Delsarte–Yudin bounds for 15 particles on the sphere S⁵ with the harmonic contact repulsion max(0, 1 − r/1.7)²

N = 15 classical particles lie on the unit sphere in ℝ⁶, and r is the chord between two. The energy E sums max(0, 1 − r/1.7)² over all 105 pairs, and E₀ is its minimum. Particles may coincide.

Bounds, including those on the energy's second difference in N, are rounded outwards (lower ones down, upper ones up). Gaps and the slack on the trial come from the printed bounds.

Write max(0, 1 − r/1.7)² as f(t), with t = x·y = 1 − r²/2. The zonal polynomials of S⁵ are P₁ = t, P₂ = (6t² − 1)/5, P₃ = (8t³ − 3t)/5, P₄ = (80t⁴ − 48t² + 3)/35, P₅ = (24t⁵ − 20t³ + 3t)/7, … By the addition theorem, each structure factor S_k = 1 + (2/15) Σ_pairs P_k(t) is a sum of squares. For h = Σ c_k P_k,
E = 112.5 c₀ − 7.5 h(1) + Σ_pairs (f − h) + 7.5 Σ_(k≥1) c_k S_k,
so E₀ ≥ 112.5 c₀ − 7.5 h(1) if h ≤ f and c₁, c₂, … ≥ 0. Numerically f = 0.0681 + 0.197 P₁ + 0.219 P₂ + 0.124 P₃ + 0.0605 P₄ + 0.0528 P₅ + 0.0368 P₆ + 0.0229 P₇ + 0.0246 P₈ + … No coefficient with 1 ≤ k ≤ 20 is below −10⁻⁵.

Linear programs find h, and interval arithmetic proves h ≤ f. The dual optimum (uncertified) gives a particle w partners at each contact point t, and its first negative S_k shows the least degree worth trying next.
degree | t (w) with w ≥ 0.01 | f(t) | lower bound | next S_k ≤ −0.002 (k ≤ 14) | seconds
1 | −0.071 (14) | 0.019 | 2.02 | S₂ = −1.7 | 0.07
2 | −1 (1.5), 0.038 (12.5) | 0, 0.034 | 3.187 | S₃ = −0.77 | 0.07
3 | −0.856 (1.6), −0.191 (4.4), 0.148 (8) | 0, 0.008, 0.054 | 3.5339 | – | 0.06

The best of 300 descents has, numerically, the same distances around every particle. Its pairs lie at t = −0.809 (×15), 0 (×75), 0.309 (×15), where f = 0, 0.02826, 0.09516 (at the unrounded t). Its S_k start 0, 0, 0, 2.1, 1.1, 0.48, 1.2, 1.1. Its verified energy gives 3.5339 ≤ E₀ ≤ 3.5471. Relative to the upper bound, the gap is 43% at degree 1, 10% at 2 and 0.37% at 3.

A short certificate is exactly
h = 0.06346 + 0.1779 P₁ + 0.1763 P₂ + 0.0632 P₃,
with h ≤ f proved on 15 subintervals. It has h(1) = 0.48086 against f(1) = 1, so E₀ ≥ 3.5328. Its slack on the trial is 0.0143. From unrounded values, the S_k supply under 0.1% of that. The table shares out the rest, assigning the trial's pairs to the nearest local minimum of f − h.
t | P₁, P₂, P₃ | f | h | pairs | share of slack
−0.855 | −0.855, 0.677, −0.487 | 0 | −0.00003 | 15 | 12.9%
−0.191 | −0.191, −0.156, 0.103 | 0.00849 | 0.00848 | 0 | 0%
0.15 | 0.15, −0.173, −0.085 | 0.05431 | 0.05430 | 90 | 87.1%

The same h gives E₀ ≥ 0.03173N² − 0.24043N for every N.
N | lower | upper
13 | 2.2367 | 2.2846
14 | 2.8530 | 2.8635
15 | 3.5328 | 3.5471
16 | 4.2760 | 4.2966
17 | 5.0826 | 5.1084
With the best bounds for 15, this puts E₀(16) − 2E₀(15) + E₀(14) between 0.034 and 0.093.